The one-dimensional soft-Coulomb model of H₅⁺

Four electrons on a continuous line repel by w(r) = 1/√(r² + 1), in atomic units. Fixed nuclei of charges 1, 1, 1, 1 and 1 at x = −4.5, −1.5, 0.5, 2 and 4.5 attract each with v(x) = −1/√((x + 4.5)² + 1) − 1/√((x + 1.5)² + 1) − 1/√((x − 0.5)² + 1) − 1/√((x − 2)² + 1) − 1/√((x − 4.5)² + 1). E is the lowest triplet. Nuclear repulsion is not included.

Bounds, including those on v and orbital energies, are rounded outwards (lower ones down, upper ones up). Gaps come from the printed numbers.

Cutting the line at ±13 with Neumann conditions can only lower E, and v ≥ −0.413 outside. With one, two, three or four electrons out there, their repulsion dropped and the rest bounded as below, the energy is at least −5.072 − 0.413 = −5.485, −3.902 − 2 × 0.413 = −4.728, −2.237 − 3 × 0.413 = −3.476 or −4 × 0.413 = −1.652. So a lower bound for |x| < 13 holds on the whole line, up to −5.485.

At the nuclei, v(−4.5) = −1 − 1/√10 − 1/√26 − 1/√43.25 − 1/√82 = −1.775, v(−1.5) = −1/√10 − 1 − 1/√5 − 1/√13.25 − 1/√37 = −2.203, v(0.5) = −1/√26 − 1/√5 − 1 − 1/√3.25 − 1/√17 = −2.441, v(2) = −1/√43.25 − 1/√13.25 − 1/√3.25 − 1 − 1/√7.25 = −2.353 and v(4.5) = −1/√82 − 1/√37 − 1/√17 − 1/√7.25 − 1 = −1.889. Inside the cuts, orbitals 1 to 5 have energies of at least −2.237, −1.904, −1.649, −1.457, −1.226. Dropping w gives E ≥ −2 × 2.237 − 1.904 − 1.649 = −8.027.

A preliminary trial state gives E ≤ −5.86. Bazley's inequality w ≥ P[P(w + c)⁻¹P]⁻¹P − c holds for any projection P and shift c > 0. If P keeps the orbital products with energy under the cutoff −5.86 + 6c, all others stay at or above −5.86, and a finite matrix gives the bound. Projected singly, the pairs in the orbitals (1,1,2,3), even or odd under exchange, would trade means for harmonic means:
pair | number | ⟨w⟩ | 1/⟨1/(w + 0.05)⟩ − 0.05
(1,1) even | 1 | 0.657 | 0.565
(1,2) odd | 1.5 | 0.496 − 0.120 ≈ 0.376 | 0.330
(1,2) even | 0.5 | 0.496 + 0.120 ≈ 0.616 | 0.514
(1,3) odd | 1.5 | 0.388 − 0.048 ≈ 0.340 | 0.295
(1,3) even | 0.5 | 0.388 + 0.048 ≈ 0.436 | 0.318
(2,3) odd | 1 | 0.406 − 0.118 ≈ 0.288 | 0.227
First order is about −8.027 + 0.657 + 1.5 × 0.376 + 0.5 × 0.616 + 1.5 × 0.340 + 0.5 × 0.436 + 0.288 ≈ −5.482. The cutoff −5.56 keeps 284 triplets and gives −5.876. The best trial state's main configurations in the first eight orbitals have these uncertified weights.
orbitals | energy | in that matrix's lowest state | in the best trial state
(1,1,2,3) | −2 × 2.237 − 1.904 − 1.649 = −8.027 | 0.3987 | 0.3913
(1,1,3,4) | −2 × 2.237 − 1.649 − 1.457 = −7.580 | 0.2562 | 0.2548
(1,1,2,5) | −2 × 2.237 − 1.904 − 1.226 = −7.604 | 0.1229 | 0.1229
(1,1,2,4) | −2 × 2.237 − 1.904 − 1.457 = −7.835 | 0.0750 | 0.0747
(1,1,4,5) | −2 × 2.237 − 1.457 − 1.226 = −7.157 | 0.0592 | 0.0605
(1,2,3,4) | −2.237 − 1.904 − 1.649 − 1.457 = −7.247 | 0.0246 | 0.0260
(2,2,3,4) | −2 × 1.904 − 1.649 − 1.457 = −6.914 | 0.0119 | 0.0131
all others | – | 0.0515 | 0.0567

Rayleigh–Ritz with walls at ±13 gives upper bounds, and gaps are relative to w's effect, 2.16.
c | cutoff | Neumann states | lower | upper | gap | time
0.05 | −5.56 | 284 | −5.8751 | −5.8658 | 0.43% | 0.11 s
0.2 | −4.66 | 886 | −5.8706 | −5.8676 | 0.14% | 0.43 s
So −5.8706 ≤ E ≤ −5.8676. The trial state has ⟨Σw⟩ ≈ 1.83 and largest natural occupations 1.931, 1.005, 0.993, 0.058, with 0.83, 0.69, 0.93, 0.76 and 0.79 electrons nearest to x = −4.5, −1.5, 0.5, 2 and 4.5.

Moving the five nuclei gives:
spacings | nuclear repulsion | that plus E
2, 1, 0.5, 1.5 | 4.7087 | [−2.6538, −2.6471]
2.5, 1.5, 1, 2 | 3.5650 | [−2.9705, −2.9659]
3, 2, 1.5, 2.5 | 2.82979 | [−3.0409, −3.0378]
3.5, 2.5, 2, 3 | 2.3337 | [−3.0163, −3.0126]
4.5, 3.5, 3, 4 | 1.7198 | [−2.9006, −2.8986]
So along this path the total has a local minimum between (2.5, 1.5, 1, 2) and (3.5, 2.5, 2, 3).